Boundary terms in a cluster bound for the extended Hubbard model on the star lattice at n = 11/12

Spin-½ electrons move on an infinite two-dimensional lattice with sites A, B, C, D, E and F in each cell. Each cell's bonds, with the far end's cell offset in brackets, are of two types:
  α (in triangles): A–B, A–C, B–C, D–E, D–F, E–F, with t = 1
  β (between triangles): A–D, E–B(1,0), F–C(0,1), with t = 1.5
Each site has three bonds.

  H = Σ_bonds [−t T_ij + V n_i n_j] + Σ_sites U d_i,

with T_ij = Σ_σ (c†_iσ c_jσ + h.c.), n_i = n_i↑ + n_i↓ and d_i = n_i↑ n_i↓. Here V = 1 and U = 12. There are n = 11/12 electrons per site, or 11/2 per cell, and e is the ground-state energy per site.

Take the cluster A00 D00 E00 F00 C01, with sites numbered 1 to 5 in that order. Sites are named by position, so B10 is site B of cell (1,0). Which equalities between the means of equivalent operators raise its lower bound on e most, once the weights of H's own terms are optimized?

Bounds are rounded outwards (lower ones down, upper ones up). Gaps and percentages come from the printed numbers.

Averaging a ground state over the lattice's symmetries keeps its energy and gives equivalent terms equal means. All sites are equivalent. So if a cluster operator h has the same total coefficient, for each type of term, as one cell of H − μ Σ n_i, then 6e − 5.5μ = ⟨h⟩, which is at least the lowest level λ of h over all sectors of particle number and Sᶻ. Each bound has its own best μ, and a cluster's means refer to a mixture of the lowest states of h with the right density. The cluster has the bonds α 23 24 34, β 12 45. Equal weights give
  h = −2(T_23 + T_24 + T_34) − 2.25(T_12 + T_45) + 14.4(d_1 + d_2 + d_3 + d_4 + d_5) + 2(n_2 n_3 + n_2 n_4 + n_3 n_4) + 1.5(n_1 n_2 + n_4 n_5) − μ[1.2(n_1 + n_2 + n_3 + n_4 + n_5)],
and e ≥ 0.2457 at μ ≈ 6.40. The largest sector has 100 states. Some of the means that should agree are (uncertified)
  T_23 0.786, T_24 0.600;
  n_2 n_3 0.683, n_2 n_4 0.631;
  n_1 1.020, n_2 0.821, n_3 0.900.
The optimized weights, at μ = 5.45, round to
  h = −3.28(T_23 + T_34)/2 − 2.72 T_24 − 4.5(T_12 + T_45)/2 + 16.61(d_1 + d_5)/2 + 48.17(d_2 + d_4)/2 + 7.22 d_3 + 2.91(n_2 n_3 + n_3 n_4)/2 + 3.09 n_2 n_4 + 3(n_1 n_2 + n_4 n_5)/2 − 4.36(n_1 + n_5)/2 − 23.58(n_2 + n_4)/2 − 4.76 n_3.
With 0, 1, 2, … electrons the lowest levels are about 0.00, −15.40, −24.51, −26.54, −27.402, −27.403, −22.29, −13.96, −5.36, 15.22, 42.60. The proved minimum gives e ≥ [−27.4027 + 5.45 × 5.5]/6 ≥ 0.4287.

Upper bounds come from trial states. Uncorrelated sites, filled at random so as to minimize just the on-site terms, have energy 121/96. A Hartree–Fock state in a doubled cell (local spins up to 0.47, a net spin of 0.04 per site, densities that differ by up to 0.38 on equivalent sites) gives e ≤ 0.7738. Separate strips holding 8/9 of the bonds, in matrix-product states of bond dimension 120, give e ≤ 0.6090. A gap is the distance from a lower bound to 0.6090, relative to the energy 121/96 − 0.6090 ≈ 0.6514 gained over the uncorrelated sites.

If operators O₁ and O₂ are equivalent in the lattice, a multiple of O₁ − O₂ may be added to h, and the best one forces ⟨O₁⟩ = ⟨O₂⟩. Below, operators are averaged over the permutations generated by (1 5)(2 4). We write S_i for the spin at i, X_ij = Σ_σ (c†_iσ c_jσ + h.c.) n_i,−σ, Y_ij = Σ_σ (c†_iσ c_jσ + h.c.)(n_i,−σ − n_j,−σ)², S_ij = ½ c†_i σ c_j + h.c. (σ being the Pauli matrices) and R_kij = c†_k↑ c†_k↓ (c_i↓ c_j↑ + c_j↓ c_i↑) + h.c. For the five types of operator whose means disagree most, among simple ones on up to three orbitals, imposing just the most violated relation gives
  X_12 − X_21, with mean 0.082: e ≥ 0.4452;
  X_32 − X_23, with mean 0.055: e ≥ 0.4353;
  S_2·S_14 − S_2·S_13, with mean 0.037: e ≥ 0.4302;
  S_1·S_24 − S_1·S_23, with mean 0.031: e ≥ 0.4296;
  n_2 T_35 − n_3 T_14, with mean 0.030: e ≥ 0.4288.
Each step below makes such trials and keeps the best, reoptimizing all coefficients. An arrow is a translation, and ~ another symmetry.
step | O₁ | O₂ | their sites | ⟨O₁⟩, ⟨O₂⟩ before | both after | lower bound | its rise as a share of the starting gap
1 | X_12 | X_21 | A00 D00 ~ D00 A00 | 0.429, 0.347 | 0.392 | 0.4452 | 9.2%
2 | X_32 | X_23 | E00 D00 ~ D00 E00 | 0.254, 0.174 | 0.218 | 0.4594 | 7.9%
3 | X_31 | X_25 | E00 A00 ~ D00 C01 | 0.046, −0.004 | 0.007 | 0.4626 | 1.8%
4 | R_245 | R_312 | D00 F00 C01 ~ E00 A00 D00 | 0.009, −0.025 | 0.005 | 0.4671 | 2.5%
5 | S_3·S_24 | S_2·S_34 | E00 D00 F00 ~ D00 E00 F00 | −0.137, −0.163 | −0.146 | 0.4688 | 0.9%
6 | S_2·S_14 | S_2·S_13 | D00 A00 F00 ~ D00 A00 E00 | −0.185, −0.218 | −0.199 | 0.4700 | 0.7%
7 | X_13 | X_14 | A00 E00 ~ A00 F00 | −0.010, −0.043 | −0.028 | 0.4715 | 0.8%
8 | S_3·S_12 | S_2·S_45 | E00 A00 D00 ~ D00 F00 C01 | 0.021, −0.007 | 0.005 | 0.4727 | 0.7%
9 | Y_14 | Y_13 | A00 F00 ~ A00 E00 | −0.029, −0.050 | −0.034 | 0.4738 | 0.6%

At step 4 the largest mismatch, 0.038 between S_2·S_14 and S_2·S_13, would have gained 0.0017, against 0.0045 for the one kept.

Optimizing the weights of H's terms imposes 6 relations and gives 0.4287. Whole families, with P_ij = c†_i↑ c†_i↓ c_j↓ c_j↑ + h.c., add to that:
family | more relations | lower bound | share of that gap closed
+ X_ij | 5 | 0.4659 | 21%
+ n_i d_j | 5 | 0.4605 | 18%
+ S_k·S_ij | 5 | 0.4448 | 8.9%
+ d_k S_i·S_j | 5 | 0.4356 | 3.8%
+ R_kij | 5 | 0.4330 | 2.4%
+ n_i n_j | 1 | 0.4327 | 2.2%
+ Y_ij | 2 | 0.4322 | 1.9%
+ n_k n_i n_j | 1 | 0.4314 | 1.5%
+ n_k S_i·S_j | 5 | 0.4311 | 1.3%
+ d_k T_ij | 5 | 0.4304 | 0.9%
+ S_i·S_j | 2 | 0.4303 | 0.9%
+ n_k T_ij | 5 | 0.4302 | 0.8%
+ P_ij | 2 | 0.4297 | 0.6%
+ d_i d_j | 2 | 0.4295 | 0.4%
+ the families on up to two orbitals together | 20 | 0.4733 | 25%
+ the families on up to three orbitals together | 51 | 0.4823 | 30%
The first eight families' largest mismatches at the optimized weights are X_12 0.429 against X_21 0.347; n_1 d_2 0.016 against n_2 d_1 0.005; S_2·S_14 −0.151 against S_2·S_13 −0.188; d_3 S_1·S_2 −0.008 against d_2 S_4·S_5 −0.013; R_123 0.029 against R_124 0.012; n_1 n_4 0.837 against n_1 n_3 0.826; Y_24 0.395 against Y_23 0.367; n_1 n_2 n_4 0.677 against n_1 n_2 n_3 0.666.
The family T_ij, with one relation, gains next to nothing alone and has no row. The last row took 3 s from a warm start, and the nine chosen relations reach 84% of its gain over their starting point.

The gap 0.1267 of the best bound splits among the terms of H by the difference of their uncertified means:
term | coefficient per site | mean in the bound | in the best trial state | part of the gap
d_i | 12 | 0.0413 | 0.0321 | −0.110
T_ij on α bonds | −1 | 0.5413 | 0.3470 | 0.194
n_i n_j on α bonds | 1 | 0.8120 | 0.8233 | 0.011
T_ij on β bonds | −0.75 | 0.9002 | 0.8616 | 0.029
n_i n_j on β bonds | 0.5 | 0.7817 | 0.7876 | 0.003

Result: 0.4823 ≤ e ≤ 0.6090, a gap of 19%. The lower bound comes from adding the families on up to three orbitals together, by a separate certificate that is not shown. The best mean-field energy found, 0.7738, is too high by 0.1648 to 0.2915.